BC¹⁰⁺ at a bond length of 0.3: from a local energy fitted at a few configurations to a proof

An electron moves around two fixed nuclei on the z axis: A, of charge 6, at z = −0.15, and B, of charge 5, at z = 0.15. Its distances are a from A and b from B. E is the ground-state energy. In atomic units, without the constant Coulomb energy between A and B,
  H = −∇²/2 + V, with V = −6/a − 5/b.
A large variational calculation gives E ≈ −36.5687 (computed), and the continuum starts at 0. The task is to prove a lower bound without a basis set.

Use the prolate spheroidal coordinates λ = 10(a + b)/3 and μ = 10(a − b)/3, and let p = λ² − μ², so that λ ≥ 1, −1 ≤ μ ≤ 1 and V = 20μ/(3p) − 220λ/(3p). The lowest state is unique and has no nodes, so it is a function of λ and μ. With Δ = ∇²,
  |∇λ|² = 400(λ² − 1)/(9p), |∇μ|² = 400(1 − μ²)/(9p), ∇λ·∇μ = 0, Δλ = 800λ/(9p), Δμ = −800μ/(9p).

The local energy of φ = exp(−S) is
  W = Hφ/φ = V + ΔS/2 − |∇S|²/2.
For any state ψ of this form, integration by parts gives ⟨ψ|H − W|ψ⟩ = ∫|∇ψ − ψ∇φ/φ|²/2 ≥ 0, so E ≥ inf W (Barta's inequality). Here S must be finite inside the region. It may have cusps, but no kink across a surface, which would add a delta function to W. It is easy to choose the coefficients that maximize the lowest W on a sample of configurations, but that proves nothing, since the optimum tends to push W down wherever it is not sampled. So minimize W numerically to find a counterexample, a simple configuration where W is lower, add it to the sample, and optimize again. The coefficients are rounded one at a time, optimizing the rest again. Rounding can lower W a little. The final bound is a round number just below inf W, and its gap to E comes from the printed numbers. Where W can diverge, the constraint is that its leading coefficient is not negative. Limits are for ε → 0⁺.

Take S = αλ + βμ + γμ² + δλ/(2 + λ) + ημ³, for which
  W = 400γ(1 − μ²)/(9p) + 20(20α − 33)λ/(9p) + 20(3 − 20β)μ/(9p) + 400ημ(1 − μ²)/(3p) − 800γμ²/(9p) − 400ημ³/(3p) + 400δλ/(9p(2 + λ)) − 400δ(λ² − 1)/(9p(2 + λ)²) − 400δλ²/(9p(2 + λ)²) + 400δλ(λ² − 1)/(9p(2 + λ)³) − 200(α + δ/(2 + λ) − δλ/(2 + λ)²)²(λ² − 1)/(9p) − 200(1 − μ²)(β + 2γμ + 3ημ²)²/(9p).
The last three terms of S were picked by scanning about 25 simple ones, with constants sized from the variational wave function. That scan already optimized S over all configurations, and proved E ≥ −36.92 with
  S = 1.256λ + 0.192μ − 0.28μ² − 0.51λ/(2 + λ) − 0.023μ³.
Here the coefficients are found again from a sample, and the known optimum's gap to E sets how finely to round, and when to stop.

Begin with a sample of typical configurations, drawn at random from the variational wave function and moved to the nearest points of a coarse grid:
  λ = 2, μ = −1 (on the axis, 0.15 from A): W ≈ −51.1 + 29.6α + 14.8β − 29.6γ + 2.31δ + 44.4η − (4.71α + 0.589δ)²
  λ = 1.2, μ = −0.5 (0.11 from A): W ≈ −76.75 + 44.82α + 18.67β + 9.337γ + 7.75δ − 28.01η − (2.866α + 0.5599δ)² − (3.742β − 3.742γ + 2.807η)²
  λ = 3, μ = 0.5 (0.38 from B): W ≈ −24.76 + 15.24α − 2.54β + 1.27γ + 0.5689δ + 3.81η − (4.507α + 0.3606δ)² − (1.38β + 1.38γ + 1.035η)²
  λ = 1.2, μ = −1 (on the axis, 0.030 from A): W ≈ −215 + 121α + 101β − 202γ + 21δ + 303η − (4.71α + 0.921δ)²
  λ = 1.5, μ = −0.5 (0.15 from A): W ≈ −56.667 + 33.333α + 11.111β + 5.5556γ + 4.1464δ − 16.667η − (3.7268α + 0.60845δ)² − (2.8868β − 2.8868γ + 2.1651η)²
  λ = 2, μ = 0 (in the midplane): W ≈ −36.67 + 22.22α + 11.11γ + 1.736δ − (4.082α + 0.5103δ)² − (2.357β)²

Round 1. The best coefficients for the sample are about η = 0.12, δ = 0.37, γ = 0.23, β = 0.937 and α = 0.9174, and the lowest W in it is then −33.44. That is above the computed E, so W must be lower somewhere else.
A counterexample is λ = 1 + ε, μ = 1 (at B), where
  εW → 200α/9 − 200β/9 − 400γ/9 + 400δ/81 − 200η/3 − 100/3.
With these coefficients that is −50, so W → −∞. Add it to the sample.

Round 2. The best coefficients for the sample are about η = −0.11, δ = −1.2, γ = −0.3101, β = 0.4487 and α = 1.2652, and the lowest W in it is then −35.93. That is above the computed E, so W must be lower somewhere else.
A counterexample is λ = 1, μ = ε − 1 (at A), where
  εW → 200α/9 + 200β/9 − 400γ/9 + 400δ/81 + 200η/3 − 40.
With these coefficients that is −1.4, so W → −∞. Add it to the sample.

Round 3. The best coefficients for the sample are about η = −0.066, δ = −0.33, γ = −0.281, β = 0.348 and α = 1.1614, and the lowest W in it is then −36.14. That is above the computed E, so W must be lower somewhere else.
A counterexample is λ = 1, μ = 0.99 (between A and B, 0.0015 from B), where
  W ≈ −3353.4 + 2233.4α − 2211.1β − 4333.4γ + 496.31δ − 6369.2η − (4.714β + 9.3338γ + 13.861η)².
With these coefficients that is −58.3. Add it to the sample.

Round 4. The best coefficients for the sample are about η = −0.065, δ = −0.34, γ = −0.283, β = 0.34 and α = 1.1656, and the lowest W in it is then −36.16. That is above the computed E, so W must be lower somewhere else.
A counterexample is λ = 1, μ = 0.9 (between A and B, 0.015 from B), where
  W ≈ −354.4 + 233.9α − 210.5β − 334.5γ + 51.98δ − 391.6η − (4.714β + 8.485γ + 11.46η)².
With these coefficients that is −53.2. Add it to the sample.

Round 5. The best coefficients for the sample are about η = −0.05, δ = −0.44, γ = −0.288, β = 0.261 and α = 1.211, and the lowest W in it is then −36.37. That is above the computed E, so W must be lower somewhere else.
A counterexample is λ = 1, μ = 0.5 (between A and B, 0.075 from B), where
  W ≈ −93.333 + 59.259α − 29.63β + 14.815γ + 13.169δ + 44.444η − (4.714β + 4.714γ + 3.5355η)².
With these coefficients that is −41.68. Add it to the sample.

Round 6. The best coefficients for the sample are about η = −0.02, δ = −0.46, γ = −0.264, β = 0.206 and α = 1.245, and the lowest W in it is then −36.66.
A counterexample is λ = 1, μ = 0.8 (between A and B, 0.030 from B), where
  W ≈ −188.89 + 123.46α − 98.765β − 113.58γ + 27.435δ − 82.963η − (4.714β + 7.5425γ + 9.051η)².
With these coefficients that is −37.95. Add it to the sample.

Round 7. The best coefficients for the sample are about η = −0.021, δ = −0.52, γ = −0.2695, β = 0.189 and α = 1.2525, and the lowest W in it is then −36.69.
A counterexample is λ = 1, μ = −0.9 (between A and B, 0.015 from A), where
  W ≈ −417.544 + 233.918α + 210.526β − 334.503γ + 51.9818δ + 391.579η − (4.71405β − 8.48528γ + 11.4551η)².
With these coefficients that is −38.50. Add it to the sample.

Round 8. The best coefficients for the sample are about η = −0.022, δ = −0.48, γ = −0.2695, β = 0.197 and α = 1.2481, and the lowest W in it is then −36.69.
A counterexample is λ = 1, μ = 0.7 (between A and B, 0.045 from B), where
  W ≈ −134.64 + 87.146α − 61.002β − 40.959γ + 19.366δ + 3.6601η − (4.714β + 6.5997γ + 6.9296η)².
With these coefficients that is −37.23. Add it to the sample.

Round 9. The best coefficients for the sample are about η = −0.025, δ = −0.47, γ = −0.276, β = 0.193 and α = 1.248, and the lowest W in it is then −36.73.
A counterexample is λ = 1.3, μ = 0.6 (0.11 from B), where
  W ≈ −68.672 + 43.442α − 20.05β − 2.6734γ + 6.6951δ + 16.842η − (3.3954α + 0.62358δ)² − (3.2701β + 3.9241γ + 3.5317η)².
With these coefficients that is −37.01. Add it to the sample.

Round 10. The best coefficients for the sample are about η = −0.017, δ = −0.49, γ = −0.265, β = 0.1903 and α = 1.2523, and the lowest W in it is then −36.76.
A counterexample is λ = 1, μ = −0.8 (between A and B, 0.030 from A), where
  W ≈ −218.52 + 123.46α + 98.765β − 113.58γ + 27.435δ + 82.963η − (4.714β − 7.5425γ + 9.051η)².
With these coefficients that is −37.39. Add it to the sample.

Round 11. The best coefficients for the sample are about η = −0.016, δ = −0.462, γ = −0.2633, β = 0.194 and α = 1.25, and the lowest W in it is then −36.78.
A counterexample is λ = 2, μ = −0.74 (0.19 from A), where
  W ≈ −43.911 + 25.747α + 9.5264β − 8.2751γ + 2.0115δ + 2.7207η − (4.3943α + 0.54929δ)² − (1.7065β − 2.5256γ + 2.8034η)².
With these coefficients that is −37.03. Add it to the sample.

Round 12. The best coefficients for the sample are about η = −0.0206, δ = −0.54, γ = −0.281, β = 0.192 and α = 1.259, and the lowest W in it is then −36.86.
A counterexample is λ = 1, μ = −0.7 (between A and B, 0.045 from A), where
  W ≈ −152.94 + 87.146α + 61.002β − 40.959γ + 19.366δ − 3.6601η − (4.714β − 6.5997γ + 6.9296η)².
With these coefficients that is −37.23. Add it to the sample.

Round 13. The best coefficients for the sample are about η = −0.018, δ = −0.52, γ = −0.28, β = 0.198 and α = 1.2576, and the lowest W in it is then −36.88.
A counterexample is λ = 1, μ = −0.6 (between A and B, 0.060 from A), where
  W ≈ −120.83 + 69.444α + 41.667β − 5.5556γ + 15.432δ − 35η − (4.714β − 5.6569γ + 5.0912η)².
With these coefficients that is −36.97. Add it to the sample.

Round 14. The best coefficients for the sample are about η = −0.02, δ = −0.52, γ = −0.28, β = 0.196 and α = 1.2577, and the lowest W in it is then −36.89.
A counterexample is λ = 1, μ = 0.63 (between A and B, 0.056 from B), where
  W ≈ −114.63 + 73.693α − 46.427β − 14.053γ + 16.376δ + 28.72η − (4.714β + 5.9397γ + 5.613η)².
With these coefficients that is −36.93. Add it to the sample.

Round 15. The best coefficients for the sample are about η = −0.023, δ = −0.52, γ = −0.284, β = 0.192 and α = 1.2575, and the lowest W in it is then −36.89.
A counterexample is λ = 1, μ = 0.6 (between A and B, 0.060 from B), where
  W ≈ −108.33 + 69.444α − 41.667β − 5.5556γ + 15.432δ + 35η − (4.714β + 5.6569γ + 5.0912η)².
With these coefficients that is −36.93. Add it to the sample.

Round 16. The best coefficients for the sample are about η = −0.021, δ = −0.51, γ = −0.28, β = 0.194 and α = 1.2556, and the lowest W in it is then −36.89.
No configuration is much lower now. With S = 1.2556λ + 0.194μ − 0.28μ² − 0.51λ/(2 + λ) − 0.021μ³, the inequality W ≥ −36.92, with its denominators cleared, was verified rigorously for all configurations by Bernstein subdivision. That proves E ≥ −36.92, which leaves a gap of 0.35 to the computed E. This bound is the same as the one that the scan had already proved. Without rounding, the lowest W in the sample could reach −36.89 (computed). So no coefficients can give more than about that, and the rest of the gap needs more terms.